One electron on the bare nuclei of C₂H₃NO₃ (SMILES O=[N+]([O-])C1CO1)

The 9 nuclei of C₂H₃NO₃ are fixed by this idealized Z-matrix, in bohr and degrees:
O1
N2 O1 2.35
O3 N2 2.35 O1 126
C4 N2 2.75 O1 117 O3 175
C5 C4 2.85 N2 119 O1 135
O6 C5 2.7 C4 59 N2 −100
H7 C4 2.05 N2 115 O1 −65
H8 C5 2.05 C4 119 O6 105
H9 C5 2.05 C4 118 O6 −105
One nonrelativistic electron in ℝ³ has H = −½Δ − Σ Zᵢ/rᵢ in atomic units. We enclose the deepest levels of this ion, C₂H₃NO₃⁴⁵⁺.

Bounds are rounded outwards (lower ones down, upper ones up). Percentages come from the printed numbers.

Near a nucleus Z, the other 8 attract by Φ + U₁ + U₂ + …, where the multipole Uₗ has the angular mean square (Mₗrˡ)²/(2l+1), so M₁ is the field. Its 1s level should be near e = −Z²/2 − Φ. Distances are shown rounded, but all sums use them unrounded.
O1: Φ = 7/2.35 + 8/4.19 + 6/4.35 + 6/6.71 + 8/5.57 + 1/5.15 + 1/7.23 + 1/8.46 ≈ 9.050, so e ≈ −41.050. The fields, 1.3 from N2, 0.46 from O3, 0.32 from C4, 0.26 from O6 and 4 more, combine to M₁ = 2.27; M₂ = 0.675 and M₃ = 0.242.
N2: Φ = 2×8/2.35 + 6/2.75 + 6/4.83 + 8/4.57 + 1/4.07 + 1/5.22 + 1/6.59 ≈ 12.574, so e ≈ −37.074. The fields, 1.4 from O1, 1.4 from O3, 0.79 from C4, 0.38 from O6 and 4 more, combine to M₁ = 0.228; M₂ = 0.848 and M₃ = 0.511.
O3: Φ = 8/4.19 + 7/2.35 + 6/4.35 + 6/5.55 + 8/6.23 + 1/5.70 + 1/5.21 + 1/7.24 ≈ 9.140, so e ≈ −41.140. The fields, 1.3 from N2, 0.46 from O1, 0.32 from C4, 0.21 from O6 and 4 more, combine to M₁ = 2.26; M₂ = 0.668 and M₃ = 0.242.
C4: Φ = 2×8/4.35 + 7/2.75 + 6/2.85 + 8/2.74 + 1/2.05 + 1/4.24 + 1/4.22 ≈ 12.212, so e ≈ −30.212. The fields, 1.1 from O6, 0.93 from N2, 0.74 from C5, 0.42 from O3 and 4 more, combine to M₁ = 1.44; M₂ = 0.486 and M₃ = 0.301.
C5: Φ = 8/6.71 + 7/4.83 + 8/5.55 + 6/2.85 + 8/2.7 + 1/4.32 + 2×1/2.05 ≈ 10.361, so e ≈ −28.361. The fields, 1.1 from O6, 0.74 from C4, 0.30 from N2, 0.26 from O3 and 4 more, combine to M₁ = 1.89; M₂ = 0.436 and M₃ = 0.226.
O6: Φ = 8/5.57 + 7/4.57 + 8/6.23 + 6/2.74 + 6/2.7 + 1/4.07 + 1/4.05 + 1/4.04 ≈ 9.409, so e ≈ −41.409. The fields, 0.82 from C5, 0.80 from C4, 0.34 from N2, 0.26 from O1 and 4 more, combine to M₁ = 2.01; M₂ = 0.409 and M₃ = 0.116.

Cutting space into disjoint balls and their exterior, with Neumann conditions, lowers every level. For a nucleus alone in a ball of radius d, the slopes of hydrogen's regular s and p solutions at Zd give floors, in units of Z²: O (d = 0.7) has its first two levels above −0.503×64 and −0.181×64; N (d = 0.8) has its first two levels above −0.503×49 and −0.181×49; C (d = 0.9) has its first two levels above −0.504×36 and −0.183×36; H (d = 0.6) has no level under −2.557. In N2's ball the others attract by at most Σ Z/(distance − 0.8) ≈ 2×8/1.55 + 6/1.95 + 6/4.03 + 8/3.77 + 1/3.27 + 1/4.42 + 1/5.79, which rounds up to 17.8. The exterior's potential is harmonic, so it is lowest on some ball's surface. For each ball, here are that attraction, the floors under its first two levels, and the floor under the potential on its surface.
ball | others | first | second | surface
O1 | 11.4 | −43.6 | −23.0 | −22.9
N2 | 17.8 | −42.5 | −26.7 | −26.6
O3 | 11.5 | −43.7 | −23.1 | −23.0
C4 | 17.4 | −35.6 | −24.0 | −24.1
C5 | 14.5 | −32.7 | −21.1 | −21.2
O6 | 11.8 | −44.0 | −23.4 | −23.3
H7 (the worst H) | 13.9 | −16.5 | – | −15.6
So at most 6 levels lie under ρ = −26.7, set by N2's second level, and the ground energy is at least −44, against −1058 for the united atom.

With that count, Temple's lower bound lies about σ²/(−26.7 − e) under the energy of a trial function with variance σ². A plain 1s has σ² ≈ M₁²/Z² + 9M₂²/2Z⁴ + 45M₃²/Z⁶. The factor 1 + Σ Uₗ(1/(lZ²) + r/((l+1)Z)), over l ≤ L, cancels those multipoles and gains about 9M₁²/4Z⁴ + 15M₂²/2Z⁶ + 525M₃²/8Z⁸.
O1: σ² ≈ 2.27²/64 + 0.675²/910 + 0.242²/5825 ≈ 0.081, and with every remainder bounded it is at most 0.082, costing 0.082/14.4 = 0.0057. Polarizing gains 0.0028 + 1.3×10⁻⁵ + 2.3×10⁻⁷, and leaves σ² ≤ 0.00080, 8.1×10⁻⁵, 6.5×10⁻⁵ for L = 1, 2, 3.
N2: σ² ≈ 0.228²/49 + 0.848²/534 + 0.511²/2614 ≈ 0.0025, and with every remainder bounded it is at most 0.0026, costing 0.0026/10.4 = 0.00025. Polarizing gains 4.9×10⁻⁵ + 4.6×10⁻⁵ + 3.0×10⁻⁶, and leaves σ² ≤ 0.0015, 0.00012, 5.6×10⁻⁶ for L = 1, 2, 3.
O3: σ² ≈ 2.26²/64 + 0.668²/910 + 0.242²/5825 ≈ 0.080, and with every remainder bounded it is at most 0.081, costing 0.081/14.4 = 0.0056. Polarizing gains 0.0028 + 1.3×10⁻⁵ + 2.3×10⁻⁷, and leaves σ² ≤ 0.00079, 8.0×10⁻⁵, 6.4×10⁻⁵ for L = 1, 2, 3.
C4: σ² ≈ 1.44²/36 + 0.486²/288 + 0.301²/1037 ≈ 0.059, and with every remainder bounded it is at most 0.059, costing 0.059/3.51 = 0.017. Polarizing gains 0.0036 + 3.8×10⁻⁵ + 3.5×10⁻⁶, and leaves σ² ≤ 0.0011, 0.00024, 0.00012 for L = 1, 2, 3.
C5: σ² ≈ 1.89²/36 + 0.436²/288 + 0.226²/1037 ≈ 0.10, and with every remainder bounded it is at most 0.11, costing 0.11/1.66 = 0.066. Polarizing gains 0.0062 + 3.1×10⁻⁵ + 2.0×10⁻⁶, and leaves σ² ≤ 0.0017, 0.00042, 0.00036 for L = 1, 2, 3.
O6: σ² ≈ 2.01²/64 + 0.409²/910 + 0.116²/5825 ≈ 0.063, and with every remainder bounded it is at most 0.064, costing 0.064/14.7 = 0.0044. Polarizing gains 0.0022 + 4.8×10⁻⁶ + 5.3×10⁻⁸, and leaves σ² ≤ 0.00032, 4.1×10⁻⁵, 3.8×10⁻⁵ for L = 1, 2, 3.

Lehmann's method treats the 6 functions together: if (H−λ)(H−ρ) is negative on the span of m of them, m levels lie between λ and ρ. Terms between sites are bounded by Cauchy–Schwarz. This and Ritz's upper bounds take 0.6 s of interval arithmetic. The table has each level's enclosure without polarization, its widths before rounding as L grows, and the best enclosure.
level | near | L=0 | widths at L=1, 2, 3 | best | width/Φ
1 | O6 | [−41.4136, −41.4092] | 2×10⁻⁵, 2×10⁻⁶, 2×10⁻⁶ | [−41.411495, −41.411491] | 4×10⁻⁵%
2 | O3 | [−41.1454, −41.1397] | 5×10⁻⁵, 5×10⁻⁶, 4×10⁻⁶ | [−41.142547, −41.142542] | 5×10⁻⁵%
3 | O1 | [−41.0556, −41.0499] | 6×10⁻⁵, 5×10⁻⁶, 4×10⁻⁶ | [−41.052782, −41.052777] | 6×10⁻⁵%
4 | N2 | [−37.07445, −37.07419] | 0.0001, 1×10⁻⁵, 6×10⁻⁷ | [−37.0742944, −37.0742937] | 6×10⁻⁶%
5 | C4 | [−30.229, −30.212] | 0.0003, 6×10⁻⁵, 3×10⁻⁵ | [−30.21576, −30.21572] | 0.0003%
6 | C5 | [−28.422, −28.360] | 0.001, 0.0002, 0.0002 | [−28.3671, −28.3668] | 0.003%

The O levels spread over at least 0.358, from O6 up to O1. The C levels spread over at least 1.84, from C4 up to C5. To more digits C5's e is in [−28.3605347, −28.3605346], so level 6 lies between 0.00626 and 0.00657 below it. The balls' −44 was 6.3% too low.